Ten quantum particles joined as a tree with four leaves: bounds from springs

Ten distinguishable particles of mass 1 move in the one-dimensional continuum at zero total momentum. They are bonded along 1–2, 1–3, 1–6, 2–7, 3–4, 4–5, 7–8, 8–9, 8–10, and H = Σpᵢ²/2mᵢ + Σ_bonds v(r), with ħ = 1. Bound the ground-state energy E for v = ln r and v = r⁴.

Bounds are rounded outwards (lower ones down, upper ones up), and the constants in their formulas in the safe direction. Percentages come from the printed numbers.

If the kinetic energy is at least Σap², with each p conjugate to its bond, then E is at least the sum of the lowest levels e(a) of ap² + v. The naive split divides each particle's 1/2m equally among its bonds. Any springs kr²/2 on the bonds give a split that wastes nothing: if their ground state has ⟨r²⟩ = (1/2)D on a bond, then a = kD²/2 and p = Σₗ⟨rₗ·r⟩pₗ/⟨r²⟩ (optimized Hall–Post). In the tables D, a and e are rounded down in turn, and sums count each bond of a row. For k = 1 the normal modes' z = ω² solve (z − 1)²(z⁷ − 16z⁶ + 101z⁵ − 318z⁴ + 518z³ − 406z² + 123z − 10) = 0, and are 0.126, 0.410, 1, 1, 1.43, 2.42, 3.10, 4.09, 4.42, so Σω = ΣD ≈ 11.63.
bonds | naive a | D | a
1–2 | 1/6 + 1/4 = 5/12 | 1.23970 | 0.76842
1–3 | 1/6 + 1/4 = 5/12 | 1.24496 | 0.77496
1–6 | 1/6 + 1/2 = 2/3 | 1.32481 | 0.87756
2–7 | 1/4 + 1/4 = 1/2 | 1.27123 | 0.80801
3–4 | 1/4 + 1/4 = 1/2 | 1.28959 | 0.83152
4–5 | 1/4 + 1/2 = 3/4 | 1.35759 | 0.92152
7–8 | 1/4 + 1/6 = 5/12 | 1.24834 | 0.77917
8–9, 8–10 | 1/6 + 1/2 = 2/3 | 1.32819 | 0.88204

For v = ln r, scaling gives e(a) ≥ −0.529838 + (ln a)/2. The best springs obey k ∝ 1/D, solved by iteration (0.1 s) and rounded.
bond | naive e | e at k = 1 | tuned k | D | a | e
1–2 | −0.9676 | −0.6616 | 1 | 1.24445 | 0.77432 | −0.6578
1–3 | −0.9676 | −0.6574 | 0.99 | 1.25605 | 0.78094 | −0.6535
1–6 | −0.7326 | −0.5952 | 0.89 | 1.39916 | 0.87115 | −0.5989
2–7 | −0.8765 | −0.6365 | 0.96 | 1.29532 | 0.80536 | −0.6381
3–4 | −0.8765 | −0.6221 | 0.93 | 1.33770 | 0.83209 | −0.6218
4–5 | −0.6737 | −0.5708 | 0.84 | 1.47729 | 0.91660 | −0.5734
7–8 | −0.9676 | −0.6547 | 0.98 | 1.26645 | 0.78590 | −0.6504
8–9 (×2) | −0.7326 | −0.5926 | 0.88 | 1.41307 | 0.87857 | −0.5946
Summing over bonds gives E ≥ −7.5273 (naive), −5.5835 (k = 1) and −5.5831 (tuned k). Parabolas α + 2.59 kr²/2 that touch v lie above it, so envelope theory gives Σα + (1/2)Σω ≤ −8.4373 + 5.5950 × √2.59, and E ≤ 0.5671. A Gaussian with variances sD has ⟨H⟩ ≤ 1.3988/s + 4.5 ln s − 4.3915, so E ≤ −5.1495 at s = 0.311. Write it as exp(−ρ²/4s). Any function of this hyperradius ρ sees at most −0.62169∇² + 9 ln ρ − 13.760 in 9 dimensions, the operator that reproduces those terms, so E ≤ −5.2291. On a tree, a product of two-body ground states has no cross terms, so E ≤ 9 e(1) ≤ −4.7685, as e(1) ≤ −0.529837.
Thus −5.5831 ≤ E ≤ −5.2291. Relative to ⟨T⟩ = 4.5, the three splits fall short by 51%, 7.9% and 7.9%, and the envelope misses by 129%. Tuning the springs closes under 1% of the gap left at k = 1.

For v = r⁴, scaling gives e(a) ≥ 1.06036 a^(2/3). The best springs obey k ∝ D, solved by iteration (0.1 s) and rounded.
bond | naive e | e at k = 1 | tuned k | D | a | e
1–2 | 0.5915 | 0.88958 | 0.94 | 1.27673 | 0.76611 | 0.88779
1–3 | 0.5915 | 0.89462 | 0.94 | 1.28170 | 0.77209 | 0.89241
1–6 | 0.8092 | 0.97193 | 0.98 | 1.34004 | 0.87989 | 0.97365
2–7 | 0.6679 | 0.91987 | 0.96 | 1.29907 | 0.81003 | 0.92141
3–4 | 0.6679 | 0.93763 | 0.97 | 1.30976 | 0.83200 | 0.93799
4–5 | 0.8753 | 1.00412 | 1 | 1.35869 | 0.92301 | 1.00521
7–8 | 0.5915 | 0.89785 | 0.94 | 1.28435 | 0.77529 | 0.89487
8–9 (×2) | 0.8092 | 0.97524 | 0.99 | 1.33608 | 0.88362 | 0.97640
Summing over bonds gives E ≥ 6.4132 (naive), 8.46608 (k = 1) and 8.46613 (tuned k). Parabolas α + 1.95 kr²/2 that touch v lie below it, so envelope theory gives Σα + (1/2)Σω ≥ −2.0044 + 5.7235 × √1.95, and E ≥ 5.9880. A Gaussian with variances sD has ⟨H⟩ ≤ 1.4309/s + 46.613 s², so E ≤ 8.6367 at s = 0.249. Functions of its hyperradius see at most −0.63596∇² + 0.47084 ρ⁴ in 9 dimensions, so E ≤ 8.5858. On a tree, a product of two-body ground states has no cross terms, so E ≤ 9 e(1) ≤ 9.5434, as e(1) ≤ 1.06037.
Thus 8.46613 ≤ E ≤ 8.5858. Relative to the best upper bound, the three splits fall short by 25%, 1.4% and 1.4%, and the envelope misses by 30%. Tuning the springs closes under 1% of the gap left at k = 1.